Charge transfer with four strictly correlated electrons on 8 sites of a simple cubic lattice

A finite lattice model has four electrons, at most one per site. The sites are A (0,0,0), B (0,1,0), C (0,1,1), D (3,1,0), E (2,0,1), F (3,0,1), G (2,1,1), H (3,1,1). The Coulomb pair energy 60/r is rounded to w = 60, 42, 35, 30, 27, 24, 20, 19, 18 at squared distances r² = 1, 2, 3, 4, 5, 6, 9, 10, 11. For 0 ≤ x ≤ 0.8 the mean occupations are ρ = A 0.3, B 0.2 + x, C 0.2 + x, D 0.4, E 1 − x, F 0.4, G 1 − x, H 0.5. A plan is a mixture of configurations (lists of occupied sites) with these means, and V(x) is the least mean repulsion of any plan.

The pair energies are
   B  C  D  E  F  G  H
A 60 42 19 27 19 24 18
B    60 20 24 18 27 19
C       19 27 19 30 20
D          35 42 42 60
E             60 60 42
F                42 60
G                   60

Lower bounds. For a potential u on the sites, let c be the least of repulsion minus summed u over the 70 configurations. Averaging over a plan gives V(x) ≥ c + Σ u_i ρ_i(x), a line of slope u_B + u_C − u_E − u_G. Each u below is optimal at the stated x, and a configuration that attains c is in brackets.
1. At x = 0, u = (0, 1, 8, 51, 95, 76, 87, 77) has c = 231 − 259 = −28 (AEGH) and Σuρ = 273.1 − 173x, so V ≥ 245.1 − 173x.
2. At x = 0.8, u = (27, 49, 35, 6, 0, 4, 24, 24) has c = 219 − 135 = 84 (ABCH) and Σuρ = 64.9 + 60x, so V ≥ 148.9 + 60x.
3. Lines 1 and 2 cross at x ≈ 0.41, where u = (0, 16, 19, 18, 41, 24, 59, 42) has c = 176 − 102 = 74 (ACEH) and Σuρ = 144.8 − 65x, so V ≥ 218.8 − 65x.
4. Lines 1 and 3 cross at x ≈ 0.24, where u = (0, 1, 6, 27, 69, 50, 61, 51) has c = 176 − 126 = 50 (ACEH) and Σuρ = 187.7 − 123x, so V ≥ 237.7 − 123x.
5. Lines 2 and 3 cross at x ≈ 0.56, where u = (3, 21, 7, 4, 0, 4, 20, 22) has c = 190 − 48 = 142 (ABFG) and Σuρ = 40.7 + 8x, so V ≥ 182.7 + 8x.
6. Lines 1 and 4 cross at x ≈ 0.15, where u = (0, 1, 6, 51, 93, 74, 85, 75) has c = 207 − 229 = −22 (ADEG) and Σuρ = 266.9 − 171x, so V ≥ 244.9 − 171x.
7. Lines 3 and 4 cross at x ≈ 0.33, where u = (0, 16, 19, 18, 58, 41, 59, 42) has c = 176 − 119 = 57 (ACEH) and Σuρ = 168.6 − 82x, so V ≥ 225.6 − 82x.
8. Lines 3 and 5 cross at x ≈ 0.49, where u = (0, 16, 19, 18, 35, 18, 53, 36) has c = 176 − 90 = 86 (ACDG) and Σuρ = 127.4 − 53x, so V ≥ 213.4 − 53x.
9. Lines 2 and 5 cross at x = 0.65, where u = (27, 47, 33, 4, 0, 4, 22, 22) has c = 219 − 129 = 90 (ABCH) and Σuρ = 60.3 + 58x, so V ≥ 150.3 + 58x.
10. Lines 4 and 7 cross at x ≈ 0.30, where u = (0, 3, 6, 27, 67, 50, 59, 51) has c = 176 − 124 = 52 (ACEH) and Σuρ = 184.1 − 117x, so V ≥ 236.1 − 117x.
11. Lines 5 and 8 cross at x ≈ 0.50, where u = (1, 17, 3, 2, 0, 2, 18, 20) has c = 190 − 38 = 152 (ABEH) and Σuρ = 33.9 + 2x, so V ≥ 185.9 + 2x.
12. Lines 5 and 9 cross at x ≈ 0.65, where u = (3, 23, 9, 4, 0, 4, 22, 22) has c = 190 − 52 = 138 (ABFG) and Σuρ = 43.5 + 10x, so V ≥ 181.5 + 10x.

Upper bounds. At both ends, and wherever the highest line changes, a plan attains it:
x = 0: 0.3 AEGH + 0.3 DEFG + 0.1 BEFG + 0.1 BEGH + 0.1 CDEG + 0.1 CEGH costs 0.3·231 + 0.3·281 + 0.1·231 + 0.1·232 + 0.1·213 + 0.1·239 = 245.1.
Lines 1 and 6, x = 0.2/2 = 0.1: 0.3 AEGH + 0.2 BEGH + 0.1 BEFG + 0.1 CDEF + 0.1 CDEG + 0.1 CDFG + 0.1 DEFG costs 0.3·231 + 0.2·232 + 0.1·231 + 0.1·202 + 0.1·213 + 0.1·194 + 0.1·281 = 227.8.
Lines 6 and 4, x = 7.2/48 = 0.15: 0.25 AEGH + 0.25 BEGH + 0.15 CDEF + 0.15 CDFG + 0.1 BEFG + 0.05 ADEG + 0.05 CDEG costs 0.25·231 + 0.25·232 + 0.15·202 + 0.15·194 + 0.1·231 + 0.05·207 + 0.05·213 = 219.25.
Lines 4 and 10, x = 1.6/6 = 4/15: 4/15 BEGH + 7/30 ACEH + 0.2 CDFG + 0.1 BDEG + 0.1 BEFG + 1/15 ADFG + 1/30 CDEF costs (4/15)·232 + (7/30)·176 + 0.2·194 + 0.1·208 + 0.1·231 + (1/15)·188 + (1/30)·202 = 204.9.
Lines 10 and 7, x = 10.5/35 = 0.3: 0.3 ACEH + 0.2 BEGH + 0.2 CDFG + 0.1 BDEG + 0.1 BDFG + 0.1 BEFG costs 0.3·176 + 0.2·232 + 0.2·194 + 0.1·208 + 0.1·191 + 0.1·231 = 201.
Lines 7 and 3, x = 6.8/17 = 0.4: 0.2 ACEH + 0.2 BCEH + 0.2 BDFG + 0.1 ACFG + 0.1 BDEG + 0.1 BEGH + 0.1 CDFG costs 0.2·176 + 0.2·192 + 0.2·191 + 0.1·176 + 0.1·208 + 0.1·232 + 0.1·194 = 192.8.
Lines 3 and 8, x = 5.4/12 = 0.45: 0.3 BCEH + 0.25 BDFG + 0.15 ACEH + 0.1 ACFG + 0.1 BDEG + 0.05 ACGH + 0.05 CDFG costs 0.3·192 + 0.25·191 + 0.15·176 + 0.1·176 + 0.1·208 + 0.05·194 + 0.05·194 = 189.55.
Lines 8 and 11, x = 27.5/55 = 0.5: 0.4 BCEH + 0.3 BDFG + 0.1 ACDG + 0.1 ACEH + 0.1 ACFG costs 0.4·192 + 0.3·191 + 0.1·176 + 0.1·176 + 0.1·176 = 186.9.
Lines 11 and 5, x = 3.2/6 = 8/15: 7/15 BCEH + 7/30 BDFG + 0.1 ACDG + 0.1 ACFG + 1/30 ABFG + 1/30 ACDF + 1/30 ACDH costs (7/15)·192 + (7/30)·191 + 0.1·176 + 0.1·176 + (1/30)·190 + (1/30)·160 + (1/30)·178 = 5609/30.
Lines 5 and 12, x = 1.2/2 = 0.6: 0.4 BCEH + 0.2 ACDG + 0.1 ABFG + 0.1 BCDF + 0.1 BCFH + 0.1 BDFG costs 0.4·192 + 0.2·176 + 0.1·190 + 0.1·178 + 0.1·196 + 0.1·191 = 187.5.
Lines 12 and 9, x = 31.2/48 = 0.65: 0.35 BCEH + 0.25 BCDF + 0.15 ACDG + 0.1 ABGH + 0.05 ABFG + 0.05 BCFG + 0.05 BCFH costs 0.35·192 + 0.25·178 + 0.15·176 + 0.1·208 + 0.05·190 + 0.05·196 + 0.05·196 = 188.
Lines 9 and 2, x = 1.4/2 = 0.7: 0.3 BCDF + 0.3 BCEH + 0.1 ABCH + 0.1 ABGH + 0.1 ACDG + 0.1 BCFG costs 0.3·178 + 0.3·192 + 0.1·219 + 0.1·208 + 0.1·176 + 0.1·196 = 190.9.
x = 0.8: 0.3 ABCH + 0.3 BCDF + 0.2 BCEH + 0.1 BCDG + 0.1 BCFG costs 0.3·219 + 0.3·178 + 0.2·192 + 0.1·198 + 0.1·196 = 196.9.
Mixing neighbouring plans attains it in between, so V is exact throughout. Its greatest sag below its end-to-end chord is 28.44, and relative to that the largest gap was 64% with 2 lines, 17% with 3 or 4, 4.4% with 5 or 6, 1.9% with 7, 0.63% with 8 to 10 and 0.34% with 11.

At a kink two potentials are optimal, so their difference stops a combination of counts n from fluctuating:
x | slope | in every optimal plan
0.1 | −173 → −171 | n(ABD) = 1
0.15 | −171 → −123 | n(ABC) = 1
4/15 | −123 → −117 | n(B) − n(EG) = −1
0.3 | −117 → −82 | 22n(BC) + 9n(AG) = 31
0.4 | −82 → −65 | n(EF) = 1
0.45 | −65 → −53 | n(ABCD) = 2
0.5 | −53 → 2 | 17n(AB) − 19n(EG) = −2
8/15 | 2 → 8 | n(BC) − n(E) = 1
0.6 | 8 → 10 | n(BCG) = 2
0.65 | 10 → 58 | n(ABC) = 2
0.7 | 58 → 60 | n(AEF) = 1
For any bias b between −53 and 2, V(x) − bx is least at x = 0.5.